Seven quantum particles joined as a network of 10 bonds: bounds from springs

Seven distinguishable particles of mass 1 move in the two-dimensional continuum at zero total momentum. They are bonded along 12, 14, 15, 16, 23, 26, 34, 36, 45, 57, and H = Σpᵢ²/2mᵢ + Σ_bonds v(r), with ħ = 1. Bound the ground-state energy E for v = −1/r and v = r⁶.

Bounds are rounded outwards (lower ones down, upper ones up), and the constants in their formulas in the safe direction; error margins can move even an exact value by one in its last digit. Percentages come from the printed numbers.

If the kinetic energy is at least Σap², with each p conjugate to its bond, then E is at least the sum of the lowest levels e(a) of ap² + v. The naive split divides each particle's 1/2m equally among its bonds. Any springs kr²/2 on the bonds give a split that wastes nothing: if their ground state has ⟨r²⟩ = D on a bond, then a = kD²/2 and p = Σₗ⟨rₗ·r⟩pₗ/⟨r²⟩ (optimized Hall–Post). In the tables D, a and e are rounded down in turn, and sums count each bond of a row. For k = 1 the normal modes' z = ω² solve (z − 4)(z⁵ − 16z⁴ + 95z³ − 256z² + 301z − 112) = 0, and are 0.667, 2.15, 3.13, 4, 4.47, 5.58, so Σω = ΣD ≈ 10.53.
bonds | naive a | D | a
12, 16 | 1/8 + 1/6 = 7/24 | 0.99761 | 0.49761
14 | 1/8 + 1/6 = 7/24 | 0.98303 | 0.48317
15 | 1/8 + 1/6 = 7/24 | 1.03867 | 0.53941
23, 36 | 1/6 + 1/6 = 1/3 | 1.02308 | 0.52334
26 | 1/6 + 1/6 = 1/3 | 0.99999 | 0.49999
34 | 1/6 + 1/6 = 1/3 | 1.07644 | 0.57936
45 | 1/6 + 1/6 = 1/3 | 1.06526 | 0.56738
57 | 1/6 + 1/2 = 2/3 | 1.32450 | 0.87715

For v = −1/r, scaling gives e(a) = −1/a. The best springs obey k ∝ 1/D^(3/2), solved by iteration (0.06 s) and rounded.
bond | naive e | e at k = 1 | tuned k | D | a | e
12 (×2) | −3.429 | −2.010 | 0.99 | 1.0147 | 0.5096 | −1.963
14 | −3.429 | −2.070 | 0.96 | 1.0377 | 0.5168 | −1.935
15 | −3.429 | −1.854 | 0.8 | 1.1689 | 0.5465 | −1.830
23 (×2) | −3.000 | −1.911 | 0.93 | 1.0599 | 0.5223 | −1.915
26 | −3.000 | −2.001 | 1 | 1.0101 | 0.5101 | −1.961
34 | −3.000 | −1.727 | 0.8 | 1.1707 | 0.5482 | −1.825
45 | −3.000 | −1.763 | 0.76 | 1.2158 | 0.5617 | −1.781
57 | −1.500 | −1.141 | 0.25 | 2.5374 | 0.8047 | −1.243
Summing over bonds gives E ≥ −30.216 (naive), −18.398 (k = 1) and −18.331 (tuned k). Parabolas α + 0.946 kr²/2 that touch v lie above it, so envelope theory gives Σα + Σω ≤ −13.740 + 9.418 × √0.946, and E ≤ −4.579. A Gaussian with variances sD has ⟨H⟩ ≤ 2.3544/s − 11.641/√s, so E ≤ −14.389 at s = 0.164. Write it as exp(−ρ²/4s). Any function of this hyperradius ρ sees at most −0.78480∇² − 37.742/ρ in 12 dimensions, the operator that reproduces those terms, so E ≤ −15.000.
Thus −18.331 ≤ E ≤ −15.000. Relative to the best upper bound, the three splits fall short by 101%, 23% and 22%, and the envelope misses by 69%. Tuning the springs closes 2% of the gap left at k = 1.

For v = r⁶, scaling gives e(a) ≥ 2.60938 a^(3/4). The best springs obey k ∝ D², solved by iteration (0.07 s) and rounded.
bond | naive e | e at k = 1 | tuned k | D | a | e
12 (×2) | 1.035 | 1.5459 | 0.74 | 1.15348 | 0.49229 | 1.5335
14 | 1.035 | 1.5122 | 0.72 | 1.13301 | 0.46213 | 1.4625
15 | 1.035 | 1.6423 | 0.78 | 1.17448 | 0.53796 | 1.6390
23 (×2) | 1.144 | 1.6055 | 0.77 | 1.16762 | 0.52488 | 1.6090
26 | 1.144 | 1.5515 | 0.75 | 1.15278 | 0.49833 | 1.5476
34 | 1.144 | 1.7328 | 0.82 | 1.20734 | 0.59764 | 1.7736
45 | 1.144 | 1.7058 | 0.8 | 1.19530 | 0.57149 | 1.7151
57 | 1.925 | 2.3650 | 1 | 1.33472 | 0.89073 | 2.3924
Summing over bonds gives E ≥ 11.785 (naive), 16.8124 (k = 1) and 16.8152 (tuned k). Parabolas α + 3.27 kr²/2 that touch v lie below it, so envelope theory gives Σα + Σω ≥ −5.659 + 9.382 × √3.27, and E ≥ 11.306. A Gaussian with variances sD has ⟨H⟩ ≤ 2.3457/s + 801.86 s³, so E ≤ 17.700 at s = 0.177. Functions of its hyperradius see at most −0.78190∇² + 0.29832 ρ⁶ in 12 dimensions, so E ≤ 17.401.
Thus 16.8152 ≤ E ≤ 17.401. Relative to the best upper bound, the three splits fall short by 32%, 3.4% and 3.4%, and the envelope misses by 35%. Tuning the springs closes under 1% of the gap left at k = 1.